Anharmonic zero-point energy of OCl₂

In dimensionless normal coordinates q ∈ ℝ³, without rotational and Coriolis terms, model OCl₂ by H = Σωᵢ(pᵢ² + qᵢ²)/2 + V₃ + V₄ + 0.006Σqᵢ⁶, with pᵢ = −i∂ᵢ. In cm⁻¹, ω₁ = 659 (O–Cl stretch), ω₂ = 655 (O–Cl stretch) and ω₃ = 294 (bend), and

V₃ = −94q₁²q₂ − 24q₁²q₃ − 14q₂³ − 20q₂²q₃ − 4.9q₃³,
V₄ = 0.9q₁⁴ + 11q₁²q₂² + 5.6q₁²q₂q₃ − 1.7q₁²q₃² − 0.22q₂²q₃² + 0.2q₃⁴.

These are the leading terms, rounded, of a fit to B3LYP/def2-TZVPP gradients, and the sextic wall is added by hand. Bound the lowest eigenvalue E. All claims are about this model, not about experiment.

Bounds, including any figure marked "at least", are rounded outwards (lower ones down, upper ones up), and the threshold for t is rounded up. Widths and percentages come from the printed numbers.

The wall is needed. Without it, the potential along q = t(0, 1, 1) is 474.5t² − 38.9t³ − 0.02t⁴, negative beyond t = 12.2, so a wave packet moved out there has arbitrarily low energy.

The harmonic ground state has energy 804, plus ¾(0.9 + 0.2) + ¼(11 − 1.7 − 0.22) = 3.095 from V₄ and 0.03375 from the wall. So E ≤ 807.12875. At second order, V₃'s mean slopes lower this by 68²/1310 + 29.35²/588 = 4.995, and its three-quantum states by 1.367 (1.120 from q₁²q₂). The result, 800.767, is no bound.

For polynomials Wᵢ(q), ‖(∂ᵢ + Wᵢ)ψ‖² ≥ 0 says that pᵢ² ≥ ∂ᵢWᵢ − Wᵢ². So E ≥ L if the potential plus Σωᵢ(∂ᵢWᵢ − Wᵢ²)/2 − L is a sum of squares. A semidefinite program finds W and Gram matrices of sizes 13 and 7, which are then made exact and checked. The slack is the distance from L to the best upper bound, 800.85, relative to the 6.28 by which the harmonic state lies above that.

terms in Wᵢ | coefficients | L | slack | time
linear | 7 | 584.7 | 3440% | 100 ms
linear, and qᵢ², qᵢ³ | 12 | 699.9 | 1610% | 100 ms
any quadratic (without qᵢ³) | 17 | 776.3 | 391% | 200 ms
cubic in qᵢ and one other mode | 30 | 799.7 | 18% | 100 ms
any cubic | 33 | 799.8 | 17% | 100 ms

Ritz's method gives E ≤ 802.19 with up to 2 quanta (10 states) and 800.85 with up to 4 quanta (35 states). Up to 14 quanta change none of these digits.

The last certificate's largest terms are

W₁ ≈ q₁ − 0.11q₁q₂ − 0.026q₁q₃ + 0.002q₁q₂² − 0.002q₁q₃²
W₂ ≈ 0.998q₂ − 0.078 − 0.031q₁² − 0.021q₂² − 0.02q₂q₃
W₃ ≈ 0.998q₃ − 0.068 − 0.024q₂² − 0.024q₁² − 0.017q₃²

To first order, −94q₁²q₂ calls for 2·(−94)/1973 = −0.095 as the coefficient of q₁q₂ in W₁; the optimum has −0.11. The dual program is a relaxation: it minimizes the energy over moments of q that obey just these inequalities. The next table gives the fall in L when one Wᵢ alone is kept linear, and uncertified moments for linear W / cubic W / the best Ritz state.

mode | loss | ⟨q⟩ | ⟨q²⟩ | ⟨q⁴⟩
1 (659) | 66 | 0 | 0.687 / 0.509 / 0.508 | 53.10 / 0.54 / 0.78
2 (655) | 58 | 0.041 / 0.104 / 0.104 | 0.666 / 0.516 / 0.514 | 59.60 / 0.65 / 0.80
3 (294) | 7.9 | 0.110 / 0.101 / 0.101 | 1.098 / 0.514 / 0.514 | 76.95 / 0.79 / 0.80

Of the first row's slack, the second row (one-mode terms) removes 53%, and the fourth (those and pairs of modes) 99.47%. For this model of OCl₂, 799.8 ≤ E ≤ 800.85, a width of 0.13% of E. The harmonic value 804 is too high by at least 3.1, and the second-order one is not excluded. With the wall raised from 0.006, the same methods give [800.26, 800.92] (width 0.66) at 0.018 and [800.74, 801.18] (width 0.44) at 0.06.

Gaps and ratios use the printed bounds unless stated. Intermediate decimals and uncertified values are each rounded from full precision. The final lower bound is the row 'any cubic', and needs its whole certificate, not just the terms printed.